Order of two Bloch levels at X in a tetragonal lattice with space group P4₂/mcm

A particle in the infinite continuum has H = −∇² + V, with

V = −0.3 C₁ − 0.3 C₂ + 0.1 C₃
C₁ = cos x + cos y
C₂ = sin x sin y cos z
C₃ = cos 2x + cos 2y

The coordinates are the phases bᵢ·r of the cell's reciprocal basis, so ∇² = ∂x² + ∂y² + 1.5∂z², with energies in units of ħ²b₁²/2m. Reciprocal vectors G = (h, j, l) have integer entries, and |G|² = h² + j² + 1.5l².

At Bloch vector k = (1/2, 0, 0), sector A is even under (x, y, z) → (x, −y, z + π), and odd under (−x, y, −z + π) and (−x, y, z + π). Sector B is even under (−x, y, z + π), (x, −y, z + π) and (−x, −y, −z). Bound their lowest levels, E_A and E_B, and Δ = E_B − E_A.

Bounds are rounded outwards (lower ones down, upper ones up), and each term in a sum's upper bound is rounded up. Percentages and bounds on Δ come from the printed numbers.

Term by term V ≥ −(0.3×2 + 0.3×1 + 0.1×2) = −1.1, and subdividing the cell proves V ≥ v = −0.629.

Sector A has symmetrized waves of kinetic energy 0.25, 1.25, 2.25, …, of which seven are needed.

function | kinetic energy t | mean square
f₁ = sin(x/2) | 0.25 | 1/2
f₂ = sin(x/2) cos y | 1.25 | 1/4
f₃ = sin(3x/2) | 2.25 | 1/2
f₄ = cos(x/2) sin y cos z | 2.75 | 1/8
f₅ = sin(x/2) cos 2y | 4.25 | 1/4
f₆ = cos(3x/2) sin y cos z | 4.75 | 1/8
f₇ = sin(5x/2) | 6.25 | 1/2

C₁f₁ = −(1/2) f₁ + f₂ + (1/2) f₃
C₂f₁ = (1/2) f₄ − (1/2) f₆
C₃f₁ = −(1/2) f₃ + f₅ + (1/2) f₇
Vf₁ = 0.15 f₁ − 0.3 f₂ − 0.2 f₃ − 0.15 f₄ + 0.1 f₅ + 0.15 f₆ + 0.05 f₇

So f₁ has energy θ = 0.25 + 0.15 = 0.4, and squared couplings (after normalization) w₂ = 0.3²/2 = 0.045, w₃ = 0.2² = 0.04, w₄ = 0.15²/4 = 0.005625, w₅ = 0.1²/2 = 0.005, w₆ = 0.15²/4 = 0.005625 and w₇ = 0.05² = 0.0025. Orthogonal to f₁, H ≥ t + v ≥ 1.25 − 0.629 = 0.621. By the Schur complement, any E below 0.621 with Σ w/(t + v − E) ≤ θ − E is a lower bound. At E = 0.24 the sum is 0.045/0.381 + 0.04/1.381 + 0.005625/1.881 + 0.005/3.381 + 0.005625/3.881 + 0.0025/5.381 ≤ 0.119 + 0.029 + 0.003 + 0.002 + 0.002 + 0.001 = 0.156, and θ − E = 0.16, so E_A ≥ 0.24. Temple's inequality, with variance Σw = 0.10375 and the second level at least 0.621, gives 0.4 − 0.10375/0.221 ≥ −0.07. V averages 0.2 in f₂, so f₁ + u f₂ has energy (0.4 − 0.3 u + 0.725 u²)/(1 + 0.5 u²), and u = 0.27 gives E_A ≤ 0.36.

Sector B starts at t = 0.25, 1.25, 2.25, …, of which seven are needed.

function | t | mean square
g₁ = cos(x/2) | 0.25 | 1/2
g₂ = cos(x/2) cos y | 1.25 | 1/4
g₃ = cos(3x/2) | 2.25 | 1/2
g₄ = sin(x/2) sin y cos z | 2.75 | 1/8
g₅ = cos(x/2) cos 2y | 4.25 | 1/4
g₆ = sin(3x/2) sin y cos z | 4.75 | 1/8
g₇ = cos(5x/2) | 6.25 | 1/2

C₁g₁ = (1/2) g₁ + g₂ + (1/2) g₃
C₂g₁ = (1/2) g₄ + (1/2) g₆
C₃g₁ = (1/2) g₃ + g₅ + (1/2) g₇
Vg₁ = −0.15 g₁ − 0.3 g₂ − 0.1 g₃ − 0.15 g₄ + 0.1 g₅ − 0.15 g₆ + 0.05 g₇

Here θ = 0.25 − 0.15 = 0.1, and w₂ = 0.3²/2 = 0.045, w₃ = 0.1² = 0.01, w₄ = 0.15²/4 = 0.005625, w₅ = 0.1²/2 = 0.005, w₆ = 0.15²/4 = 0.005625 and w₇ = 0.05² = 0.0025. E must stay below 1.25 − 0.629 = 0.621. At E = 0.013 the sum is 0.045/0.608 + 0.01/1.608 + 0.005625/2.108 + 0.005/3.608 + 0.005625/4.108 + 0.0025/5.608 ≤ 0.0741 + 0.0063 + 0.0027 + 0.0014 + 0.0014 + 0.0005 = 0.0864, and θ − E = 0.087, so E_B ≥ 0.013. Temple's inequality, with variance Σw = 0.07375, gives 0.1 − 0.07375/0.521 ≥ −0.042. V averages −0.1 in g₂, so g₁ + u g₂ has energy (0.1 − 0.3 u + 0.575 u²)/(1 + 0.5 u²), and u = 0.27 gives E_B ≤ 0.059.

So far −0.347 ≤ Δ ≤ −0.181, which already puts B lower. Now let P project on a sector's n functions of least kinetic energy, listed above or not. Ritz's upper bound ignores the rest. Schur's lower bound keeps the couplings to them, but lowers V to −0.629 among them. Aronszajn's lowers W = V + 0.629 ≥ 0 to WP(PWP)⁻¹PW, and also bounds the second level, which Temple's inequality needs.

sector | n | Ritz (upper) | Schur | Aronszajn | Temple | (upper − best lower)/splitting | time
A | 1 | 0.40 | 0.24 | 0.26 | 0.11 | 50% | 7 ms
A | 3 | 0.3386 | 0.3311 | 0.3313 | 0.3217 | 2.6% | 6 ms
A | 7 | 0.33285 | 0.33248 | 0.33249 | 0.33104 | 0.13% | 7 ms
A | 16 | 0.332540 | 0.332518 | 0.332518 | 0.332372 | 0.0078% | 9 ms
A | 36 | 0.33252009 | 0.33252007 | 0.33252007 | 0.33251986 | 7.1×10⁻⁶% | 14 ms
B | 1 | 0.100 | 0.013 | 0.025 | −0.010 | 27% | 7 ms
B | 3 | 0.0544 | 0.0494 | 0.0495 | 0.0409 | 1.7% | 7 ms
B | 7 | 0.05057 | 0.05013 | 0.05014 | 0.04836 | 0.15% | 7 ms
B | 16 | 0.050191 | 0.050173 | 0.050173 | 0.050055 | 0.0064% | 12 ms
B | 36 | 0.05017459 | 0.05017456 | 0.05017456 | 0.05017437 | 1.1×10⁻⁵% | 13 ms

Hence −0.28234553 ≤ Δ ≤ −0.28234548, and B is lower. Among all the levels at this k (uncertified), E_A is band 2 and E_B is band 1.

First-order perturbation theory gives Δ = −0.3. Second order gives 0.4 − 0.045/1 − 0.04/2 − 0.005625/2.5 − 0.005/4 − 0.005625/4.5 − 0.0025/6 ≈ 0.32983 for A, which is provably too low, by about 0.95% of |Δ|. For B it gives 0.1 − 0.045/1 − 0.01/2 − 0.005625/2.5 − 0.005/4 − 0.005625/4.5 − 0.0025/6 ≈ 0.04483, which is provably too low, by about 1.9% of |Δ|.

Against E_A ≈ 0.3325201, at n = 7 the Ritz value, 0.3328484, is 0.0003283 too high and the Schur bound, 0.3324880, is 0.0000321 too low. The omitted part of the state has mean kinetic energy 6.5 and mean potential −0.10 (uncertified), where the bound assumes −0.629. Giving every omitted function the least of their kinetic energies, 5.75, makes the Schur bound 0.3324233, which multiplies its error by 3.0. Using the floor −1.1 instead makes the Schur bound 0.3324541, which multiplies its error by 2.1.